Is there a complete gap above band 4 of a tetragonal lattice with space group P4₂/n?

An atom in the infinite continuum has H = −∇² + V with

V = 6 cos x cos y cos z + 2 [sin(2x + y) sin z + sin(x − 2y) sin z].

The coordinates are the phases bᵢ·r of the cell's reciprocal basis, so ∇² = ∂x² + ∂y² + 1.5∂z², with energies in units of ħ²b₁²/2m. Reciprocal vectors G = (h, j, l) have integer entries, and |G|² = h² + j² + 1.5l². Bound Δ = min E₅(k) − max E₄(k), over the whole Brillouin zone of the primitive cell.

Bounds are rounded outwards (lower ones down, upper ones up), and squared distances are rounded up. Percentages and bounds on Δ come from the printed numbers, unless marked “before rounding” or “by slope”.

Term by term V ≥ −(6×1 + 2×2) = −10, and subdividing the cell proves V ≥ v = −6.02.

Symmetry and time reversal leave 1/8 of the zone, a polyhedron with corners Γ = (0, 0, 0), Z = (0, 0, 1/2), M = (1/2, 1/2, 0), M′ = (1/2, −1/2, 0), A = (1/2, 1/2, 1/2) and A′ = (1/2, −1/2, 1/2), where |k|² ≤ 7/8. Plane waves up to a cutoff give upper bounds. On the rest H(k) ≥ d(G) = (|G| − |k|max)² − 6.02. If every d exceeds 0.4, subtracting Σ V|G⟩⟨G|V/(d − 0.4) over them (Schur) gives a lower matrix, whose levels below 0.4 are lower bounds at every k. Where a coarse search puts the edges, the two matrices give:

G² up to | waves | least d | E₄ at Γ | E₅ at Γ
4 | 31 | (√5 − 0.935)² − 6.02 ≈ −4.3 | ≤ −0.46, no lower bound | ≤ 0.82, no lower bound
7 | 73 | (√8 − 0.935)² − 6.02 ≈ −2.4 | ≤ −0.85, no lower bound | ≤ 0.28, no lower bound
11.5 | 153 | (√13 − 0.935)² − 6.02 ≈ 1.1 | [−1.46, −1.18] | [−0.61, 0.12]
18.5 | 291 | (√19 − 0.935)² − 6.02 ≈ 5.7 | [−1.242, −1.217] | [0.058, 0.082]
25 | 425 | (√26 − 0.935)² − 6.02 ≈ 11.3 | [−1.2272, −1.2241] | [0.0721, 0.0755]

With 425 waves, the symmetry points and corners show that Δ ≤ 0.08 + 1.23 = 1.31:

k | levels for V = 0 | lower bands, roughly | E₄ | E₅
Γ | 0, 1 (×4) | −1.6, −1.3, −1.3 | [−1.23, −1.22] | [0.07, 0.08]
X = (1/2, 0, 0) | 1/4 (×2), 5/4 (×4) | −1.5, −1.5, −1.3 | [−1.27, −1.26] | [0.25, 0.27]
Z | 3/8 (×2), 11/8 (×8) | −1.4, −1.4, −1.3 | [−1.31, −1.29] | [0.23, 0.24]
M | 1/2 (×4), 2 (×8) | −1.4, −1.4, −1.4 | [−1.37, −1.36] | [0.27, 0.29]
R = (1/2, 0, 1/2) | 5/8 (×4), 13/8 (×8) | −1.4, −1.4, −1.3 | [−1.35, −1.33] | [0.25, 0.27]
A | 7/8 (×8) | −1.4, −1.4, −1.4 | [−1.32, −1.31] | [0.16, 0.17]

In between, use that H(k) − |k|² is affine in k. Cut the domain into eight cells and freeze the four lowest states of each centre. Their top Ritz value is at least E₄ and convex in k, so the corners prove E₄ ≤ −0.92:

corners (worst 6 cells) | top Ritz value there
Γ, (1/2, 0, 1/4), A, A′ | −0.92, −1.26, −0.98, −0.98
Γ, (1/2, 0, 1/4), M′, A′ | −0.92, −1.16, −1.17, −1.07
Γ, M, A, (1/2, 0, 1/4) | −0.92, −1.17, −1.07, −1.16
Γ, M, M′, (1/2, 0, 1/4) | −1.05, −0.98, −0.98, −1.20
Γ, Z, (1/2, 0, 1/2), (1/4, −1/4, 1/4) | −0.98, −1.17, −1.14, −1.23
Γ, Z, (1/4, 1/4, 1/4), (1/2, 0, 1/2) | −0.98, −1.18, −1.23, −1.14

For E₅, cut the domain afresh, and in each cell add to the lower matrix a large multiple of the projector on the centre's four lowest states. That has rank four, so the least eigenvalue μ is still at most E₅. For any point c, μ − |k − c|² is concave in k, so its least value at the corners bounds the whole cell. With rounded entries this gives E₅ ≥ −0.27:

corners (worst 6 cells) | μ there | c | squared distance to c | least difference
Γ, (1/2, 0, 1/4), (1/2, 0, 1/2), A′ | −0.08, 0.25, 0.21, −0.01 | (0.23, −0.23, 0.23) | 0.19, 0.13, 0.24, 0.26 | −0.27
Γ, (1/2, 0, 1/4), A, (1/2, 0, 1/2) | −0.06, 0.24, −0.02, 0.16 | (0.24, 0.24, 0.24) | 0.21, 0.13, 0.24, 0.23 | −0.27
Γ, M, A, (1/2, 0, 1/4) | −0.06, 0.18, −0.03, 0.19 | (0.24, 0.24, 0.24) | 0.21, 0.23, 0.24, 0.13 | −0.27
Γ, Z, A, (1/2, 0, 1/2) | −0.01, 0.18, −0.03, 0.15 | (0.26, 0.26, 0.26) | 0.24, 0.23, 0.21, 0.22 | −0.25
Γ, Z, (1/2, 0, 1/2), A′ | −0.02, 0.15, 0.19, −0.02 | (0.25, −0.25, 0.25) | 0.22, 0.22, 0.22, 0.22 | −0.24
Γ, M, M′, (1/2, 0, 1/4) | −0.06, 0.07, 0.12, 0.24 | (0.34, 0.02, 0) | 0.12, 0.26, 0.30, 0.12 | −0.19

Conversely, E₄ ≥ −1.2272 at Γ and E₅ ≤ 0.0755 there too, so Δ ≤ 1.3027. The slack is the distance to that, as a share of its size. Now bisect the worst cell repeatedly, each half keeping its parent's bound if that is better. Here the corner values and distances aren't rounded. For comparison, the last column uses only that √(E + 6.02) has slope at most 1 in k, with at least as many cells.

cells | max E₄ ≤ | min E₅ ≥ | Δ ≥ | slack | time | Δ ≥, by slope
3 + 3 | −0.74 | −0.42 | 0.32 | 75% | 0.5 s | −5.11
8 + 8 | −0.92 | −0.26 | 0.66 | 49% | 1.7 s | −3.62
40 + 40 | −1.14 | 0.03 | 1.17 | 10% | 9.1 s | −1.53
200 + 200 | −1.218 | 0.072 | 1.290 | 0.97% | 42 s | −0.18
800 + 200 | −1.2241 | 0.0721 | 1.2962 | 0.50% | 63 s | 0.40

So 1.2962 ≤ Δ ≤ 1.3027, and the gap is complete. Before rounding, the cutoff's uncertainty in the two levels behind the upper bound makes up nearly all of this interval. Discarding the cells whose bounds rule them out puts the minimum within 0.16 of Γ, up to symmetry.

The same proof at other depths gives:

V scaled by | max E₄ | min E₅ | Δ
0.25 | [1.08, 1.10] | [0.93, 0.95] | [−0.17, −0.13]
0.5 | [0.43, 0.44] | [0.78, 0.79] | [0.34, 0.36]
0.75 | [−0.36, −0.35] | [0.49, 0.51] | [0.84, 0.87]
1 | [−1.2272, −1.2241] | [0.0721, 0.0755] | [1.2962, 1.3027]

The gap opens between 0.25 and 0.5 times this depth.